Sharing the kinetic energy among the terms of the potential −1/r^(3/2) − 1/r + r + r⁴

In the continuum in three dimensions, H = −∇² + V(r) (ħ = 1, mass ½), with V(r) = −1/r^(3/2) − 1/r + r + r⁴. Bound the lowest level E for ℓ = 0, ℓ = 2 and ℓ = 4 by splitting H into four one-term problems. Errors, in brackets, are relative to the kinetic energy.

Bounds are rounded outwards (lower ones down, upper ones up), and the scaled levels ε are rounded down. Errors come from the printed numbers.

Give each term a share x of T = −∇². The lowest level of a sum is at least the sum of the lowest levels, which by scaling are ε/x³ for −1/r^(3/2), ε/x for −1/r, x^(1/3) ε for r and x^(2/3) ε for r⁴. Each ε is the level for coefficients of unit size. It depends on λ, where the centrifugal term is (λ² − ¼)/r². For −1/r, ε = −1/(1 + 2λ)². Validated node counts bound ε from below in the other cases. The best shares make ⟨T⟩ equal in the pieces' own ground states. Next, λ²/r² can have its own shares y, so that a piece's kinetic part is proportional to x(−d²/dr² − 1/(4r²)) + yλ²/r², and its own λ is λ√(y/x). The best y make the pieces agree on ⟨1/r²⟩ too. Moments are uncertified, as is a piece's slack, which is its energy in the true state minus its lowest level. Errors are measured from the middle of the true level's interval.

For ℓ = 0, λ = 0.5, and the true level has −0.199 < E < −0.198, ⟨T⟩ ≈ 5.90 and ⟨1/r²⟩ ≈ 12.1. With ε = −0.29863, −0.25, 2.3381 and 3.79967, equal shares give −19.11 − 1.00 + 1.47 + 1.51, or E ≥ −17.2 (288%), and ⟨T⟩ ≈ 229, 4.00, 1.96 and 4.02. Shares 0.6357, 0.213, 0.0534 and 0.0979 give −1.162 − 1.174 + 0.880 + 0.807, or E ≥ −0.65 (7.7%), with ⟨T⟩ ≈ 5.49, 5.51, 5.50 and 5.50, and ⟨1/r²⟩ ≈ 13.2, 11.0, 7.93 and 6.63. With both kinds of share:
term | x | y | own λ | ε | level | ⟨1/r²⟩ | share of slack
−1/r^(3/2) | 0.442 | 0.769 | 0.65951 | −0.104141 | −1.206 | 12.5 | 38%
−1/r | 0.24 | 0.178 | 0.43060 | −0.288678 | −1.203 | 12.5 | 9%
r | 0.088 | 0.0207 | 0.24250 | 2.03911 | 0.907 | 12.5 | 5%
r⁴ | 0.23 | 0.0323 | 0.18737 | 2.87202 | 1.078 | 12.5 | 48%
This sums to E ≥ −0.43 (3.9%), so y removes 49% of the error. The radial function exp(−½r/b) has ⟨H⟩ ≈ 0.25/b² − 0.443113/b^(3/2) − 0.5/b + 3b + 360b⁴. At b = 0.197 that is 6.442 − 5.068 − 2.538 + 0.591 + 0.542, so E ≤ −0.03 (2.9%). The radial function exp(−½(r/b)^1.1) has ⟨H⟩ ≈ 0.352931/b² − 0.563599/b^(3/2) − 0.593038/b + 2.45399b + 143.01b⁴. At b = 0.241 that is 6.077 − 4.764 − 2.461 + 0.591 + 0.482, so E ≤ −0.07 (2.2%).

For ℓ = 2, λ = 2.5, and the true level has 10.37193 < E < 10.37194, ⟨T⟩ ≈ 7.86 and ⟨1/r²⟩ ≈ 0.882. With ε = −0.000197046, −1/36, 4.24818 and 10.8424, equal shares give −0.013 − 0.111 + 2.676 + 4.303, or E ≥ 6.85 (45%), and ⟨T⟩ ≈ 0.151, 0.444, 3.57 and 11.5. Shares 0.0931, 0.0594, 0.0762 and 0.7713 give −0.244 − 0.468 + 1.801 + 9.119, or E ≥ 10.20 (2.2%), with ⟨T⟩ ≈ 7.87, 7.87, 7.88 and 7.88, and ⟨1/r²⟩ ≈ 1.11, 1.05, 0.934 and 0.854. With both kinds of share:
term | x | y | own λ | ε | level | ⟨1/r²⟩
−1/r^(3/2) | 0.012 | 0.114 | 7.7055 | −0.000000385386 | −0.2230 | 0.898
−1/r | 0.017 | 0.0742 | 5.2230 | −0.00763304 | −0.4490 | 0.884
r | 0.058 | 0.0848 | 3.0229 | 4.67651 | 1.8102 | 0.883
r⁴ | 0.913 | 0.727 | 2.2309 | 9.80075 | 9.2237 | 0.883
This sums to E ≥ 10.361 (0.14%), so y removes 94% of the error. The radial function r² exp(−½(r/b)^2.2) has ⟨H⟩ ≈ 4.340316/b² − 0.558432/b^(3/2) − 0.66326/b + 1.62763b + 10.08197b⁴. At b = 0.743 that is 7.86219 − 0.87194 − 0.89268 + 1.20933 + 3.07256, so E ≤ 10.3795 (0.096%).

For ℓ = 4, λ = 4.5, and the true level has 19.49709 < E < 19.49710, ⟨T⟩ ≈ 13.4 and ⟨1/r²⟩ ≈ 0.528. With ε = −0.00000809249, −0.01, 5.79442 and 19.3012, equal shares give −0.0005 − 0.04 + 3.65 + 7.66, or E ≥ 11.2 (62%), and ⟨T⟩ ≈ 0.00622, 0.160, 4.87 and 20.4. Shares 0.0367, 0.0273, 0.0546 and 0.8814 give −0.1637 − 0.3663 + 2.1982 + 17.7432, or E ≥ 19.411 (0.64%), with ⟨T⟩ ≈ 13.4, 13.4, 13.4 and 13.4, and ⟨1/r²⟩ ≈ 0.613, 0.596, 0.555 and 0.523. With both kinds of share:
term | x | y | own λ | ε | level | ⟨1/r²⟩
−1/r^(3/2) | 0.004 | 0.0417 | 14.529 | −0.00000000970766 | −0.15168 | 0.526
−1/r | 0.006 | 0.0317 | 10.343 | −0.0021262 | −0.35437 | 0.527
r | 0.035 | 0.0601 | 5.8968 | 6.75991 | 2.21121 | 0.528
r⁴ | 0.955 | 0.8665 | 4.2864 | 18.3432 | 17.78869 | 0.528
This sums to E ≥ 19.4938 (0.025%), so y removes 96% of the error. The radial function r⁴ exp(−½(r/b)^2.3) has ⟨H⟩ ≈ 7.872648/b² − 0.407397/b^(3/2) − 0.5429984/b + 1.9245b + 17.2123b⁴. At b = 0.766 that is 13.41724 − 0.60768 − 0.70888 + 1.47417 + 5.92590, so E ≤ 19.5008 (0.028%).